How small can Lr³³⁺ be?

The lawrencium ion Lr³³⁺ has 70 electrons and a fixed nucleus, with H = Σᵢ(−½∇ᵢ² − 103/rᵢ) + W (continuum, nonrelativistic, atomic units), where W sums 1/rᵢⱼ over 2415 pairs. What do bounds on energies prove about ⟨Σrᵢ⟩, ⟨Σrᵢ²⟩ and ⟨Σ1/rᵢ²⟩ in an exact ground state, of energy E?

Bounds are rounded outwards (lower ones down, upper ones up), as are the two percentages that pin ⟨Σ1/rᵢ²⟩. The gap and percentages come from the printed numbers.

The Hartree–Fock determinant [Xe] 4f¹⁴ 5d² ³F gives E ≤ −33075. So for an observable A and any number t, a lower bound L on H + tA gives, in the ground state, t⟨A⟩ ≥ L − E ≥ L + 33075. Smearing the 70 electrons to Gaussians of width s lowers their repulsion, and their difference from a screening charge (charges q shaped like exp(−r²/a²)) has a positive Coulomb energy. Dropping that square gives Onsager's inequality W ≥ Σᵢu(rᵢ) − D, with u(r) = maxₛ[Σq erf(r/√(a² + s²))/r − 1/(√(2π)s)] and D = ΣΣqq′/√(π(a² + a′²)). That leaves independent electrons, whose lowest levels we add up. At t = 0, (q, a) = (3.2, 0.019), (12.5, 0.065), (31.4, 0.19), (22.6, 0.41) gives D ≤ 9945.70 (the unrounded sum of self-energies near 215, 959, 2070, 497 and cross terms near 666, 594, 199, 2206, 768, 1772). At a few radii, with one term for each Gaussian and the smeared electron's self-energy last, adding the terms as rounded:

r | best s | u(r) | screened charge 103 − ru
0.01 | 0.011 | 154 + 212 + 186 + 62 − 36 = 578 | 97.2
0.02 | 0.013 | 125 + 206 + 185 + 62 − 31 = 547 | 92.1
0.05 | 0.022 | 63.0 + 174.3 + 181.1 + 61.8 − 18.1 = 462.1 | 79.9
0.1 | 0.034 | 32.0 + 118.3 + 168.4 + 60.8 − 11.7 = 367.8 | 66.2
0.2 | 0.058 | 16.0 + 62.4 + 132.7 + 57.1 − 6.9 = 261.3 | 50.7
0.5 | 0.15 | 6.40 + 25.00 + 62.58 + 40.44 − 2.66 = 131.76 | 37.1
1 | 0.37 | 3.20 + 12.50 + 31.38 + 22.36 − 1.08 = 68.36 | 34.6

Lower bounds on the filled levels of −½∇² − 103/r + u are 1s² −4741.33, 2s² −879.51, 2p⁶ −857.38, 3s² −260.49, 3p⁶ −249.03, 3d¹⁰ −227.09, 4s² −97.29, 4p⁶ −91.66, 4d¹⁰ −80.94, 4f¹⁴ −66.01, 5s² −47.23, 5p⁶ −44.65, 5d² −39.88, so E ≥ −23592.22 − 9945.70 ≥ −33538. That gap, 463 or 1.4% of the upper bound's size, gets divided by t, so t can't be small, while a large t distorts the atom.

The virial theorem puts the kinetic energy at T ≤ 33538. Hardy's inequality gives ⟨Σ1/rᵢ²⟩ ≤ 8T ≤ 268304. Filling oscillator shells, 2 × 1.5 + 6 × 2.5 + 12 × 3.5 + 20 × 4.5 + 30 × 5.5 = 315, gives ⟨Σrᵢ²⟩ ≥ 315²/2T ≥ 1.47. Filling hydrogenic ones gives ⟨Σ1/rᵢ⟩ ≤ 2√((2/2 + 8/8 + 18/18 + 32/32 + 10/50)T) ≤ 751, so ⟨Σrᵢ⟩ ≥ 70²/751 ≥ 6.5. Adding tA to the one-electron potential, and refitting the screening, gives, around the best t:

A | t | L | ⟨A⟩
Σ1/rᵢ² | −0.015 | −34452 | ≤ 91800
Σ1/rᵢ² | −0.03 | −35505 | ≤ 81000
Σ1/rᵢ² | −0.07 | −39471 | ≤ 91372
Σ1/rᵢ² | 0.02 | −32485 | ≥ 29500
Σ1/rᵢ² | 0.05 | −31161 | ≥ 38280
Σ1/rᵢ² | 0.1 | −29409 | ≥ 36660
Σrᵢ | 150 | −31082 | ≥ 13.2
Σrᵢ | 300 | −28865 | ≥ 14.0
Σrᵢ | 700 | −23722 | ≥ 13.3
Σrᵢ² | 200 | −32413 | ≥ 3.31
Σrᵢ² | 500 | −31148 | ≥ 3.85
Σrᵢ² | 1000 | −29528 | ≥ 3.54

With the term 500r², (q, a) = (2.7, 0.017), (10.9, 0.058), (19.1, 0.16), (37.4, 0.24) gives D ≤ 11645.50 and, per electron, the lower bounds 1s² −4700.84, 2s² −840.39, 2p⁶ −818.37, 3s² −217.55, 3p⁶ −206.64, 3d¹⁰ −185.98, 4s² −33.76, 4p⁶ −29.01, 4d¹⁰ −20.66, 4f¹⁴ −11.05, 5g¹⁰ 62.86, so H + tA ≥ −19501.70 − 11645.50 ≥ −31148. Hence ⟨Σrᵢ²⟩ ≥ (−31148 + 33075)/500 ≥ 3.85. Compared with t = 0, this filling has 10 more in 5g, with 2 fewer in 5s, 6 fewer in 5p and 2 fewer in 5d.

With the term 300r, (q, a) = (2.6, 0.017), (10.1, 0.054), (27.8, 0.15), (29.4, 0.28) gives D ≤ 11636.10 and, per electron, the lower bounds 1s² −4686.89, 2s² −818.82, 2p⁶ −798.05, 3s² −186.03, 3p⁶ −175.98, 3d¹⁰ −157.34, 4s² 4.18, 4p⁶ 8.71, 4d¹⁰ 16.65, 4f¹⁴ 25.84, 5s² 96.22, 5p⁶ 98.18, 5d² 101.07, so H + tA ≥ −17228.52 − 11636.10 ≥ −28865. Hence ⟨Σrᵢ⟩ ≥ (−28865 + 33075)/300 ≥ 14.0.

The term −0.03/r² lowers the effective l of s states to √(¼ − 0.06) − ½ = −0.064. Then (q, a) = (2.7, 0.016), (11.3, 0.058), (28.6, 0.17), (27.1, 0.38) gives D ≤ 10080.13 and, per electron, the lower bounds 1s² −5476.22, 2s² −956.59, 2p⁶ −877.19, 3s² −277.85, 3p⁶ −252.85, 3d¹⁰ −228.28, 4s² −102.21, 4p⁶ −92.64, 4d¹⁰ −81.15, 4f¹⁴ −65.83, 5s² −48.80, 5p⁶ −44.88, 5d² −39.85, so H + tA ≥ −25424.32 − 10080.13 ≥ −35505. Hence ⟨Σ1/rᵢ²⟩ ≤ (−35505 + 33075)/(−0.03) ≤ 81000.

For comparison, per electron in the determinant's (not canonical) orbitals:

subshell | ⟨1/r²⟩ | ⟨r⟩ | ⟨r²⟩
1s | 21025 | 0.0147 | 0.000287
2s | 2408 | 0.0611 | 0.00437
2p | 805 | 0.0514 | 0.00320
3s | 578 | 0.150 | 0.0258
3p | 194 | 0.142 | 0.0234
3d | 114 | 0.123 | 0.0175
4s | 168 | 0.312 | 0.109
4p | 56.3 | 0.309 | 0.108
4d | 32.2 | 0.301 | 0.104
4f | 20.7 | 0.279 | 0.0896
5s | 56.1 | 0.582 | 0.377
5p | 18.8 | 0.592 | 0.390
5d | 10.6 | 0.609 | 0.416
sum over all 70 | 56688 | 18.2 | 7.48

So ⟨Σ1/rᵢ²⟩, of which 1s supplies 74%, is pinned between 67% and 143% of the determinant's value. The bound on ⟨Σrᵢ⟩ reaches 77% (from T alone, 36%), and that on ⟨Σrᵢ²⟩, of which 5p supplies 31%, reaches 51% (from T alone, 20%). Neither gets an upper bound, since for t < 0 the energy is unbounded below.